Mean inverse distances in the exact ground state of Ca¹⁸⁺

In the 3D continuum (ħ = 1), three particles with masses 1, 1 and ∞ and charges −1, −1 and 20 have
H = p₁²/2 + p₂²/2 + 1/r₁₂ − 20/r₁₃ − 20/r₂₃.
E is the bottom of the spectrum, with particle 3 fixed, with no exchange symmetry imposed. Bound ⟨1/r₁₂⟩ and ⟨1/r₂₃⟩ in the ground state.

Final and intermediate bounds are rounded outwards (lower ones down, upper ones up), with their coefficients rounded in the safe direction and ⟨r₁₂⟩ up. Percentages come from the printed numbers.

1. A trial state. Any state's mean energy bounds E from above. Put r₁₂ = x + y, r₁₃ = x + z, r₂₃ = y + z, with volume r₁₂r₁₃r₂₃ dx dy dz. For the weight exp(−αx − βy − γz), let Π = αβγ. In units of 1/Π³, the overlap (the integral of 1) is 2(α + β + γ)(αβ + αγ + βγ) − 4Π, and the integral of 1/r₁₂ is 2α²β² + (α + β + γ)Π. By parts, ψ = e^(−F) has ⟨p²⟩ = ⟨∇²F⟩/2. Take ψ = exp(−r₁₃/2 − r₂₃/2).
ψ² has (α, β, γ) = (1, 1, 2), Π = 2 and overlap 2·4·5 − 4·2 = 32. 1/r₁₂ gives 2·1² + 8 = 10, 1/r₁₃ gives 2·2² + 8 = 16 and 1/r₂₃ gives 2·2² + 8 = 16.
Then p₁² gives (1/2)·16 = 8 and p₂² gives (1/2)·16 = 8. The kinetic energy is (1/2)·8 + (1/2)·8 = 8 and the net attraction is −10 + 20·16 + 20·16 = 630.
Multiplying the exponents by λ gives ⟨H⟩ ≤ 0.25λ² − 19.6875λ. At λ = 315/8, E ≤ −19.6875²/(4·0.25) = −99225/256 ≤ −387.59. That's below the threshold −200, so a ground state exists.

2. Bazley's bound. Without 1/r₁₂ the ground state is exp(−20r₁₃ − 20r₂₃), at −200 − 200 = −400, and the next level is 150 higher. The bare ground state has ⟨r₁₂⟩ = 35/(16·20) = 7/64, so by Cauchy–Schwarz 1/r₁₂ is at least 1/(7/64) times its projector. That lifts this one state and leaves the next level where it is.
E ≥ −400 + min(1/(7/64), 150) = −2736/7 ≥ −390.86.

3. Varying the repulsion. The ground state is a trial state for H + s/r₁₂, so a lower bound L on that gives s⟨1/r₁₂⟩ ≥ L + 387.59.
s = −1: L = −400, so ⟨1/r₁₂⟩ ≤ 12.5.
s = −0.5: L = −400 + min((1/2)/0.1094, 150) ≥ −395.43, so ⟨1/r₁₂⟩ ≤ 15.7.
s = 7.5: L = −400 + min(8.5/0.1094, 150) ≥ −322.31, so ⟨1/r₁₂⟩ ≥ 8.70.
s = 15: L = −400 + min(16/0.1094, 150) ≥ −253.75, so ⟨1/r₁₂⟩ ≥ 8.92.
s = 23: L = −400 + min(24/0.1094, 150) = −250, so ⟨1/r₁₂⟩ ≥ 5.98.

4. Varying particle 2's attraction. The same works for H + s/r₂₃. For 1s exponents a and b, ⟨r₁₂⟩ = 3/(2a) + 3/(2b) − (3a² + 7ab + 3b²)/(2(a + b)³).
s = −5: the exponent becomes 25 and ⟨r₁₂⟩ ≤ 0.09893; L = −200 − 25²/2 + min(1/0.09893, 150) ≥ −502.40, so ⟨1/r₂₃⟩ ≤ 23.0.
s = −3: the exponent becomes 23 and ⟨r₁₂⟩ ≤ 0.1025; L = −200 − 23²/2 + min(1/0.1025, 150) ≥ −454.75, so ⟨1/r₂₃⟩ ≤ 22.4.
s = 3: the exponent becomes 17 and ⟨r₁₂⟩ ≤ 0.1194; L = −200 − 17²/2 + min(1/0.1194, 108.375) ≥ −336.13, so ⟨1/r₂₃⟩ ≥ 17.1.
s = 5: the exponent becomes 15 and ⟨r₁₂⟩ ≤ 0.1287; L = −200 − 15²/2 + min(1/0.1287, 84.375) ≥ −304.73, so ⟨1/r₂₃⟩ ≥ 16.5.

5. The virial theorem. The kinetic energy is T = −E ≥ 387.59, and dilating the bare bound −400 limits the attraction to 2√(400T). The repulsion is the attraction less 2T, and that limit falls for T > 100, so ⟨1/r₁₂⟩ ≤ 2(√(400·387.59) − 387.59) ≤ 12.4.

Result: 8.92 ≤ ⟨1/r₁₂⟩ ≤ 12.4 and 17.1 ≤ ⟨1/r₂₃⟩ ≤ 22.4. The trial state has 12.3 and 19.7, and the widths are 28.3% and 26.9% of those, against 0.84% for the energy. A large basis gives 12.2 and 19.7 (uncertified).

Second case. Three particles with masses 1, 1 and ∞ and charges −3/4, −1 and 20 have
H = p₁²/2 + p₂²/2 + 3/(4r₁₂) − 15/r₁₃ − 20/r₂₃.

1. A trial state. Take ψ = exp(−3r₁₃/2 − 2r₂₃).
ψ² has (α, β, γ) = (3, 4, 7), Π = 84 and overlap 2·14·61 − 4·84 = 1372. 1/r₁₂ gives 2·12² + 1176 = 1464, 1/r₁₃ gives 2·21² + 1176 = 2058 and 1/r₂₃ gives 2·28² + 1176 = 2744.
Then p₁² gives (3/2)·2058 = 3087 and p₂² gives 2·2744 = 5488. The kinetic energy is (1/2)·3087 + (1/2)·5488 = 8575/2 and the net attraction is −(3/4)·1464 + 15·2058 + 20·2744 = 84652.
Multiplying the exponents by λ gives ⟨H⟩ ≤ 3.125λ² − 61.69970λ. At λ ≈ 9.872, E ≤ −61.69970²/(4·3.125) ≤ −304.548. That's below the threshold −200, so a ground state exists.

2. Bazley's bound. Without 3/(4r₁₂) the ground state is exp(−15r₁₃ − 20r₂₃), at −225/2 − 200 = −625/2, and the next level is 675/8 higher. The bare ground state has ⟨r₁₂⟩ = 3/30 + 3/40 − (3·15² + 7·15·20 + 3·20²)/(2·35³) ≤ 0.1287, so by Cauchy–Schwarz 3/(4r₁₂) is at least (3/4)/0.1287 times its projector.
E ≥ −625/2 + min((3/4)/0.1287, 675/8) ≥ −306.673.

3. Varying the repulsion. The ground state is a trial state for H + s/r₁₂, so a lower bound L on that gives s⟨1/r₁₂⟩ ≥ L + 304.548.
s = −0.75: L = −625/2 = −312.5, so ⟨1/r₁₂⟩ ≤ 10.7.
s = −0.375: L = −625/2 + min((3/8)/0.1287, 675/8) ≥ −309.587, so ⟨1/r₁₂⟩ ≤ 13.5.
s = 4.65: L = −625/2 + min(5.4/0.1287, 675/8) ≥ −270.542, so ⟨1/r₁₂⟩ ≥ 7.31.
s = 9.25: L = −625/2 + min(10/0.1287, 675/8) ≥ −234.800, so ⟨1/r₁₂⟩ ≥ 7.54.
s = 14.25: L = −625/2 + min(15/0.1287, 675/8) = −228.125, so ⟨1/r₁₂⟩ ≥ 5.36.

4. Varying particle 2's attraction. The same works for H + s/r₂₃.
s = −4: the exponent becomes 24 and ⟨r₁₂⟩ ≤ 0.1211; L = −225/2 − 24²/2 + min((3/4)/0.1211, 84.375) ≥ −394.307, so ⟨1/r₂₃⟩ ≤ 22.5.
s = −2: the exponent becomes 22 and ⟨r₁₂⟩ ≤ 0.1244; L = −225/2 − 22²/2 + min((3/4)/0.1244, 84.375) ≥ −348.472, so ⟨1/r₂₃⟩ ≤ 22.0.
s = 2: the exponent becomes 18 and ⟨r₁₂⟩ ≤ 0.1342; L = −225/2 − 18²/2 + min((3/4)/0.1342, 84.375) ≥ −268.912, so ⟨1/r₂₃⟩ ≥ 17.8.
s = 4: the exponent becomes 16 and ⟨r₁₂⟩ ≤ 0.1414; L = −225/2 − 16²/2 + min((3/4)/0.1414, 84.375) ≥ −235.196, so ⟨1/r₂₃⟩ ≥ 17.3.

5. The virial theorem. The kinetic energy is T = −E ≥ 304.548, and dilating the bare bound −625/2 limits the attraction to 2√((625/2)T). The repulsion is the attraction less 2T, and that limit falls for T > 625/8, so ⟨1/r₁₂⟩ ≤ 2(√((625/2)·304.548) − 304.548)/(3/4) ≤ 10.6.

Result: 7.54 ≤ ⟨1/r₁₂⟩ ≤ 10.6 and 17.8 ≤ ⟨1/r₂₃⟩ ≤ 22.0. The trial state has 10.5 and 19.7, and the widths are 29.1% and 21.3% of those, against 0.70% for the energy. A large basis gives 10.4 and 19.8 (uncertified).